Building Bazley's bound for ¹Σ⁺, ³Σ⁺, ³Π and ¹Π in BeHe⁴⁺ at R = 0.5 bohr

Two electrons move in the continuum around fixed nuclei: Be and He are a distance R apart, where R = 0.5. In atomic units Ĥ = h₁ + h₂ + 1/r₁₂, with h = −∇²/2 − 4/r_Be − 2/r_He. Energies omit the nuclear repulsion, 8/0.5 = 16. The point group is C∞v, of whose rotations about the z axis only multiples of 45° are used to sort the states. In each of the sectors ¹Σ⁺ (totally symmetric), ³Σ⁺, ³Π (transforming like x) and ¹Π, the levels are E₀ ≤ E₁ ≤ …, with each multiplet counted once. Which configurations carry the lower bound on E₀?

Bounds are rounded outwards (lower ones down, upper ones up). Gaps and percentages come from the printed numbers.

The states of h below −0.92 are counted by the eigenvalues above 1 of its Birman–Schwinger kernel. Expanding that in 1300 Sturmians, with a bound on the rest, shows that eigenvalue number 31 is at most 0.912, so there are only 30: 10×σ + 6×π + 3×δ + φ. Gaussian orbitals |i⟩ approximate those, and 6×σ + 3×π + δ more, marked °, allow for correlation. Bounds on their residuals prove h ≥ Σ eᵢ|i⟩⟨i| − 0.92(1 − P), where P projects on all 44. These are the main ones used below, with their radius about the centre of charge, their mean inverse distance from each kind of centre (which shows where they sit) and their e:

orbital | √⟨r²⟩ | ⟨1/r_Be⟩ | ⟨1/r_He⟩ | e
1σ | 0.416 | 4.01 | 2.30 | −12.134
2σ | 0.790 | 1.79 | 2.22 | −5.354
1π | 1.00 | 1.31 | 1.22 | −4.114
3σ | 1.32 | 1.18 | 0.93 | −3.633
4σ | 2.0 | 0.72 | 0.82 | −2.202
2π | 1.9 | 0.68 | 0.68 | −2.022
3π | 2.4 | 0.61 | 0.58 | −1.886
6σ | 2.8 | 0.57 | 0.48 | −1.729
7σ | 3.8 | 0.40 | 0.43 | −1.204
6π | 4.3 | 0.35 | 0.34 | −1.077
10σ | 4.7 | 0.33 | 0.29 | −1.008
11σ° | 2.4 | 0.98 | 1.14 | −0.431
7π° | 2.6 | 0.86 | 0.78 | −0.326
13σ° | 2.6 | 1.00 | 0.79 | −0.173
4δ° | 1.5 | 1.39 | 1.25 | 0.160
8π° | 1.5 | 1.46 | 1.66 | 0.175
14σ° | 0.78 | 2.21 | 3.57 | 5.483
9π° | 0.74 | 3.02 | 1.82 | 5.789
15σ° | 0.62 | 2.82 | 3.42 | 7.187
16σ° | 0.62 | 7.15 | 1.80 | 8.957

Without repulsion a configuration has its bare energy, the sum of its e. A state with an electron outside P is only known to lie above −12.134 − 0.92 = −13.054, a ceiling on every bound from these orbitals. Bazley's projection restores part of the repulsion: by Cauchy–Schwarz, 1/r₁₂ is at least the operator that is (Q r₁₂ Q)⁻¹ on a set Q of configurations and 0 elsewhere, so that replacement lowers every level. A bound is set either by an eigenvalue of the matrix inside Q or by something left outside. Q starts from the lowest configuration. Each later step adds the lowest one outside if that holds the bound down, and otherwise the one that gains most at that step. The first few give a certificate: with their bare energies D on a diagonal and a rounded matrix M ≥ Q r₁₂ Q, completing squares in D + M⁻¹ − x leaves as many negative ones as there are eigenvalues below x. That is done with the exact M⁻¹ and shown rounded, without terms under 0.0005, and rounding M and x can leave it a little below the table's row for the same configurations. The conclusions use each table's last row, and not these short certificates.

¹Σ⁺ has 16·17/2 (σ⊗σ) + 9·10/2 (π⊗π) + 4·5/2 (δ⊗δ) + 1·2/2 (φ⊗φ) = 192 configurations. From above, 256 correlated Gaussians give −21.8198, which leaves 2.4482 to recover from bare (1σ)².

added to Q | its bare energy | bound set by | E₀ ≥ | recovered
(1σ)² | −12.134 − 12.134 = −24.268 | Q's matrix | −22.350 | 78.3%
1σ 3σ | −12.134 − 3.633 = −15.767 | Q's matrix | −22.298 | 80.5%
1σ 16σ° | −12.134 + 8.957 = −3.177 | Q's matrix | −22.266 | 81.8%
1σ 13σ° | −12.134 − 0.173 = −12.307 | Q's matrix | −22.244 | 82.7%
1σ 6σ | −12.134 − 1.729 = −13.863 | Q's matrix | −22.217 | 83.8%
1σ 10σ | −12.134 − 1.008 = −13.142 | Q's matrix | −22.189 | 84.9%
1σ 2σ | −12.134 − 5.354 = −17.488 | Q's matrix | −22.170 | 85.7%
all 192 |  | Q's matrix | −21.948 | 94.8%

For the first three, with x = −22.27:

rows of M | rows of M⁻¹, to four decimals | diagonal of D + M⁻¹ − x
0.522  −0.139  −0.064 | 2.0102  0.2372  0.2556 | 0.0122
−0.139  1.259  −0.075 | 0.2372  0.8285  0.1349 | 7.3315
−0.064  −0.075  0.573 | 0.2556  0.1349  1.7914 | 20.8844

The quadratic form is about 20.884(v₃ + 0.012v₁ + 0.006v₂)² + 7.331(v₂ + 0.032v₁)² + 0.0015v₁². Outside Q nothing is below 1σ 2σ at −17.488, so E₀ ≥ −22.27, against the table's −22.266.

³Σ⁺ has 16·15/2 (σ⊗σ) + 9·8/2 (π⊗π) + 4·3/2 (δ⊗δ) = 162 configurations. From above, 256 correlated Gaussians give −16.2282, which leaves 1.2598 to recover from bare 1σ 2σ.

added to Q | its bare energy | bound set by | E₀ ≥ | recovered
1σ 2σ | −12.134 − 5.354 = −17.488 | Q's matrix | −16.385 | 87.6%
1σ 4σ | −12.134 − 2.202 = −14.336 | Q's matrix | −16.364 | 89.2%
2σ 3σ | −5.354 − 3.633 = −8.987 | Q's matrix | −16.350 | 90.3%
1σ 11σ° | −12.134 − 0.431 = −12.565 | Q's matrix | −16.343 | 90.9%
1σ 7σ | −12.134 − 1.204 = −13.338 | Q's matrix | −16.332 | 91.8%
1σ 14σ° | −12.134 + 5.483 = −6.651 | Q's matrix | −16.322 | 92.6%
2σ 15σ° | −5.354 + 7.187 = 1.833 | Q's matrix | −16.315 | 93.1%
all 162 |  | Q's matrix | −16.242 | 98.9%

For the first three, with x = −16.351:

rows of M | rows of M⁻¹, to four decimals | diagonal of D + M⁻¹ − x
0.907  −0.205  −0.142 | 1.1443  0.1155  0.0998 | 0.0073
−0.205  1.970  0.070 | 0.1155  0.5201  −0.0129 | 2.5351
−0.142  0.070  1.547 | 0.0998  −0.0129  0.6562 | 8.0202

The quadratic form is about 8.020(v₃ + 0.012v₁ − 0.002v₂)² + 2.535(v₂ + 0.046v₁)² + 0.0008v₁². Outside Q nothing is below 1σ 3σ at −15.767, so E₀ ≥ −16.351, against the table's −16.350.

³Π has 16·9 (σ⊗π) + 9·4 (π⊗δ) + 4·1 (δ⊗φ) = 184 configurations. From above, 256 correlated Gaussians give −15.1547, which leaves 1.0933 to recover from bare 1σ 1π.

added to Q | its bare energy | bound set by | E₀ ≥ | recovered
1σ 1π | −12.134 − 4.114 = −16.248 | Q's matrix | −15.287 | 87.9%
1σ 3π | −12.134 − 1.886 = −14.020 | Q's matrix | −15.263 | 90.1%
1σ 7π° | −12.134 − 0.326 = −12.460 | Q's matrix | −15.252 | 91.1%
1σ 6π | −12.134 − 1.077 = −13.211 | Q's matrix | −15.237 | 92.5%
1π 3σ | −4.114 − 3.633 = −7.747 | Q's matrix | −15.227 | 93.4%
1σ 9π° | −12.134 + 5.789 = −6.345 | Q's matrix | −15.218 | 94.2%
3σ 9π° | −3.633 + 5.789 = 2.156 | Q's matrix | −15.216 | 94.4%
all 184 |  | Q's matrix | −15.166 | 99.0%

For the first three, with x = −15.253:

rows of M | rows of M⁻¹, to four decimals | diagonal of D + M⁻¹ − x
1.041  −0.281  −0.134 | 1.0100  0.1405  0.0892 | 0.0150
−0.281  2.254  −0.369 | 0.1405  0.4764  0.0927 | 1.7094
−0.134  −0.369  2.099 | 0.0892  0.0927  0.4984 | 3.2914

The quadratic form is about 3.291(v₃ + 0.027v₁ + 0.028v₂)² + 1.707(v₂ + 0.081v₁)² + 0.0014v₁². Outside Q nothing is below 1σ 2π at −14.156, so E₀ ≥ −15.253, against the table's −15.252.

¹Π has 16·9 (σ⊗π) + 9·4 (π⊗δ) + 4·1 (δ⊗φ) = 184 configurations. From above, 256 correlated Gaussians give −14.9960, which leaves 1.2520 to recover from bare 1σ 1π.

added to Q | its bare energy | bound set by | E₀ ≥ | recovered
1σ 1π | −12.134 − 4.114 = −16.248 | Q's matrix | −15.201 | 83.6%
1σ 3π | −12.134 − 1.886 = −14.020 | Q's matrix | −15.165 | 86.5%
1σ 9π° | −12.134 + 5.789 = −6.345 | Q's matrix | −15.143 | 88.3%
1σ 7π° | −12.134 − 0.326 = −12.460 | Q's matrix | −15.114 | 90.6%
1σ 6π | −12.134 − 1.077 = −13.211 | Q's matrix | −15.081 | 93.2%
1π 4δ° | −4.114 + 0.160 = −3.954 | Q's matrix | −15.076 | 93.6%
2σ 8π° | −5.354 + 0.175 = −5.179 | Q's matrix | −15.072 | 93.9%
all 184 |  | Q's matrix | −15.030 | 97.3%

For the first three, with x = −15.145:

rows of M | rows of M⁻¹, to four decimals | diagonal of D + M⁻¹ − x
0.956  −0.315  −0.107 | 1.1254  0.1683  0.2141 | 0.0224
−0.315  2.240  −0.105 | 0.1683  0.4750  0.1053 | 1.6000
−0.107  −0.105  0.645 | 0.2141  0.1053  1.6030 | 10.4030

The quadratic form is about 10.403(v₃ + 0.021v₁ + 0.010v₂)² + 1.599(v₂ + 0.104v₁)² + 0.0008v₁². Outside Q nothing is below 1σ 2π at −14.156, so E₀ ≥ −15.145, against the table's −15.143.

Taking out of the full Q every configuration with an orbital of one symmetry lowers the bounds by:

orbitals | ¹Σ⁺ | ³Σ⁺ | ³Π | ¹Π
σ | 2.320 (to bare (1σ)²) | 1.246 (to bare 1σ 2σ) | 1.082 (to bare 1σ 1π) | 1.218 (to bare 1σ 1π)
π | 0.081 | 0.015 | 1.082 (to bare 1σ 1π) | 1.218 (to bare 1σ 1π)
δ | 0.001 | under 0.001 | 0.013 | 0.025
φ | under 0.001 | unused | under 0.001 | under 0.001

The full bounds took 24 s. In the vector that attains each (uncertified), the slack comes from the projected repulsion and from replacing h by e. Those two parts reach from the unrounded bound up to that vector's own true energy, and so need not add up to the gap to the Gaussians' upper bound. That gap is also given relative to the ionization energy (the ion's ground energy, from a separate trial function, less this level's upper bound: −12.133 + 21.819 = 9.686 for ¹Σ⁺, −12.133 + 16.228 = 4.095 for ³Σ⁺, −12.133 + 15.154 = 3.021 for ³Π, −12.133 + 14.996 = 2.863 for ¹Π).

sector | leading weights | true − projected repulsion | ⟨h₁ + h₂⟩ − bare | gap
¹Σ⁺ | (1σ)² 0.992, 1σ 3σ 0.0031, 1σ 2σ 0.0016 | 2.3696 − 2.2359 = 0.1337 | 0.0040 | 0.1282 (1.3%)
³Σ⁺ | 1σ 2σ 0.990, 1σ 4σ 0.0056, 1σ 3σ 0.0010 | 1.2185 − 1.2064 = 0.0121 | 0.0040 | 0.0138 (0.34%)
³Π | 1σ 1π 0.981, 1σ 3π 0.013, 1σ 7π° 0.0019 | 1.0406 − 1.0311 = 0.0095 | 0.0034 | 0.0113 (0.37%)
¹Π | 1σ 1π 0.963, 1σ 3π 0.027, 1σ 7π° 0.0042 | 1.1527 − 1.1176 = 0.0351 | 0.0041 | 0.0340 (1.2%)